Free energy of the three-state Potts ferromagnet on a three-dimensional net with coordination 4

The infinite net has sites A, B, C and D in each cell (x,y,z). The bonds are A–C, A–C(0,1,−1), A–D, A–D(0,−1,−1), B–C(1,0,0), B–C(1,0,−1), B–D, B–D(0,0,−1) and their translates, where a bare letter means cell 0. Each site has one of the colours a, b, c, and δᵢⱼ is 1 for equal colours and 0 otherwise. The Boltzmann weight has a factor (5/3)^δᵢⱼ for each bond. Z sums these weights on a box of N sites with free boundaries. Bound p = lim (ln Z)/N, which is −βf per site.

Bounds are rounded outwards (lower ones down, upper ones up), and the gaps between them come from the printed numbers.

The best product state found is uniform. By Gibbs–Bogoliubov, p is at least any state's entropy plus its mean log weight, here ln 3 + (2/3) ln(5/3), so p ≥ 1.4391.

Order the sites by z, then y, then x, then letter, and write the weight as a product of one factor W per site, which depends on that site and on a few earlier ones, its shield. Summing over the last site turns its W into a number R(shield), and so on backwards, so each site multiplies Z by between min R and max R. Moving a positive factor from some sites in one W to their translates in another leaves p unchanged, and can make R more even. Each site is numbered 0, and its shield 1, 2, … is the first k of its list.
A: C(0,1,−1), D(0,−1,−1), B(−1,0,0), D(0,0,−1), C(1,0,−1), D(−1,0,0), D(0,−2,0), D(0,−1,0), D(1,−2,0)
B: C(1,0,−1), D(0,0,−1), A, D(1,−2,0), C(1,1,−1), D(1,−1,−1), D(1,−1,0), D(0,−1,0), C(0,2,−1)
C: A, B(−1,0,0), D(−1,0,0), D(0,−2,0), D(0,−1,0), D(−1,−1,0), C(0,−1,0), C(1,−1,0), C(−1,0,0)
D: B, A, D(0,−1,0), D(1,−1,0), C(0,2,−1), D(0,1,−1), C(1,1,−1), D(1,−2,0), D(−1,2,−1)
Shield states are listed up to permuting the colours.

With nothing moved, only the sites that interact with site 0 matter.
A: W = (5/3)^(δ₀₁ + δ₀₂), so R(aa) = 25/9 + 2 = 43/9, R(ab) = 2×5/3 + 1 = 13/3.
B: W = (5/3)^(δ₀₁ + δ₀₂), so R(aa) = 25/9 + 2 = 43/9, R(ab) = 2×5/3 + 1 = 13/3.
C: W = (5/3)^(δ₀₁ + δ₀₂), so R(aa) = 25/9 + 2 = 43/9, R(ab) = 2×5/3 + 1 = 13/3.
D: W = (5/3)^(δ₀₁ + δ₀₂), so R(aa) = 25/9 + 2 = 43/9, R(ab) = 2×5/3 + 1 = 13/3.
Hence 13/3 × 13/3 × 13/3 × 13/3 ≤ e^(4p) ≤ 43/9 × 43/9 × 43/9 × 43/9, and 1.466 ≤ p ≤ 1.564.

At k = 3, move factors from 1,2 of B to 0,3 of C; 1,2 of C to 0,3 of A and 1,2 of D to 0,3 of B.
A: W = (5/3)^(δ₀₁ + δ₀₂) · (11/10)^δ₀₃, so R(aaa) = 55/18 + 2 = 91/18, R(aab) = 25/9 + 11/10 + 1 = 439/90, R(aba) = R(abb) = 11/6 + 5/3 + 1 = 9/2, R(abc) = 2×5/3 + 11/10 = 133/30.
B: W = (5/3)^(δ₀₁ + δ₀₂) · (10/11)^δ₁₂ · (10/9)^δ₀₃, so R(aaa) = 2500/891 + 2×10/11 = 4120/891, R(aab) = R(abc) = 250/99 + 100/99 + 10/11 = 40/9, R(aba) = R(abb) = 50/27 + 5/3 + 1 = 122/27.
C: W = (5/3)^(δ₀₁ + δ₀₂) · (11/10)^(δ₀₃ − δ₁₂), so R(aaa) = 25/9 + 2×10/11 = 455/99, R(aab) = 250/99 + 1 + 10/11 = 439/99, R(aba) = R(abb) = 11/6 + 5/3 + 1 = 9/2, R(abc) = 2×5/3 + 11/10 = 133/30.
D: W = (5/3)^(δ₀₁ + δ₀₂) · (9/10)^δ₁₂, so R(aaa) = R(aab) = 5/2 + 2×9/10 = 43/10, R(aba) = R(abb) = R(abc) = 2×5/3 + 1 = 13/3.
Hence 133/30 × 40/9 × 133/30 × 43/10 ≤ e^(4p) ≤ 91/18 × 4120/891 × 455/99 × 13/3, and 1.482 ≤ p ≤ 1.536.

At k = 4, move factors from 1,2 of A to 0,4 of C; 2,3 of B to 4,0 of A; 1,2 of B to 0,3 of C; 1,2 of C to 0,3 of A; 2,3 of C to 1,0 of D and 1,2 of D to 0,3 of B.
A: W = (5/3)^(δ₀₁ + δ₀₂) · (10/11)^δ₁₂ · (46/45)^δ₀₄ · (10/9)^δ₀₃, so R(aaaa) = 2.868 + 2×0.909 = 4.686, R(aaab) = 4.644, R(aaba) = 4.501, R(aabb) = 4.467, R(aabc) = 2.5253 + 1.0101 + 0.9293 ≈ 4.465, R(abaa) = R(abbb) = 4.560, R(abab) = R(abba) = 4.556, R(abac) = R(abbc) = 4.541, R(abca) = R(abcb) = 4.481, R(abcc) = 4.469.
B: W = (5/3)^(δ₀₁ + δ₀₂) · (45/46)^δ₂₃ · (10/11)^δ₁₂ · (10/9)^δ₀₃, so R(aaaa) = R(aaab) = 2.745 + 2×0.889 = 4.523, R(abaa) = R(abab) = R(abac) = 1.852 + 1.667 + 1 = 4.519, R(abba) = R(abbb) = R(abbc) = 1.630 + 1.812 + 0.978 = 4.420, and otherwise R = 4.444.
C: W = (5/3)^(δ₀₁ + δ₀₂) · (11/10)^(δ₀₃ + δ₀₄) · (9/10)^δ₁₂ · (31/32)^δ₂₃, so R(aaaa) = 4.674, R(aaab) = 4.495, R(aaba) = 4.640, R(aabb) = 4.489, R(aabc) = 4.480, R(abaa) = 2.0167 + 1.6667 + 1 ≈ 4.683, R(abab) = 4.667, R(abac) = R(abca) = R(abcb) = 4.600, R(abba) = 4.521, R(abbb) = 4.537, R(abbc) = 1.6146 + 1.7760 + 1.0656 ≈ 4.456, R(abcc) = 4.543.
D: W = (5/3)^(δ₀₁ + δ₀₂) · (32/31)^δ₀₁ · (9/10)^δ₁₂, so R(aaaa) = R(aaab) = R(aaba) = R(aabb) = R(aabc) = 80/31 + 2×9/10 = 679/155, and otherwise R = 136/31.
Hence, rounding outwards, 4.464 × 4.420 × 4.456 × 679/155 ≤ e^(4p) ≤ 4.687 × 4.524 × 4.684 × 136/31, and 1.488 ≤ p ≤ 1.520.

Next, arbitrary moved factors are optimized for each side separately, the lower one by a local search. The upper bound is then the Markov entropy decomposition, which replaces the entropy per site by that of a site given its shield. Gaps are relative to Δ = p − 1.4392, the gain over uniformly random states, which is 0.0617 at the midpoint of the best bounds.
k | shield states | p ≥ | p ≤ | gap/Δ | time
2 | 8 | 1.466 | 1.564 | 159% | 0.06 s
3 | 20 | 1.485 | 1.529 | 71% | 0.06 s
4 | 56 | 1.492 | 1.516 | 39% | 0.1 s
5 | 164 | 1.494 | 1.512 | 29% | 0.2 s
6 | 488 | 1.4971 | 1.5065 | 15% | 0.4 s
7 | 1,460 | 1.4986 | 1.5036 | 8.1% | 0.6 s
8 | 4,376 | 1.4991 | 1.5027 | 5.8% | 3 s
9 | 13,124 | 1.4993 | 1.5024 | 5.0% | 9 s

The Bethe approximation, 1.5000, is not excluded by the bounds. At k = 6, the upper bound is 1.564 with nothing moved, no better with one-site factors, 1.5075 with pairs and 1.5065 with triples, as with all factors.

The local distribution that attains the k = 9 upper bound has, uncertified, ⟨δᵢⱼ⟩ = 0.466, against 0.333 in the product state. With the weight (5/3)^(δᵢⱼ) changed to w^(δᵢⱼ), the bounds on p are these.
w | product state ≥ | k = 6 ≥ | k = 6 ≤
6/5 | 1.220 | 1.22761 | 1.22785
4/3 | 1.290 | 1.3089 | 1.3101
3/2 | 1.368 | 1.4056 | 1.4096
5/3 | 1.439 | 1.4971 | 1.5065
2 | 1.560 | 1.665 | 1.697
5/2 | 1.891 | 1.918 | 1.984
4 | 2.780 | 2.781 | 2.795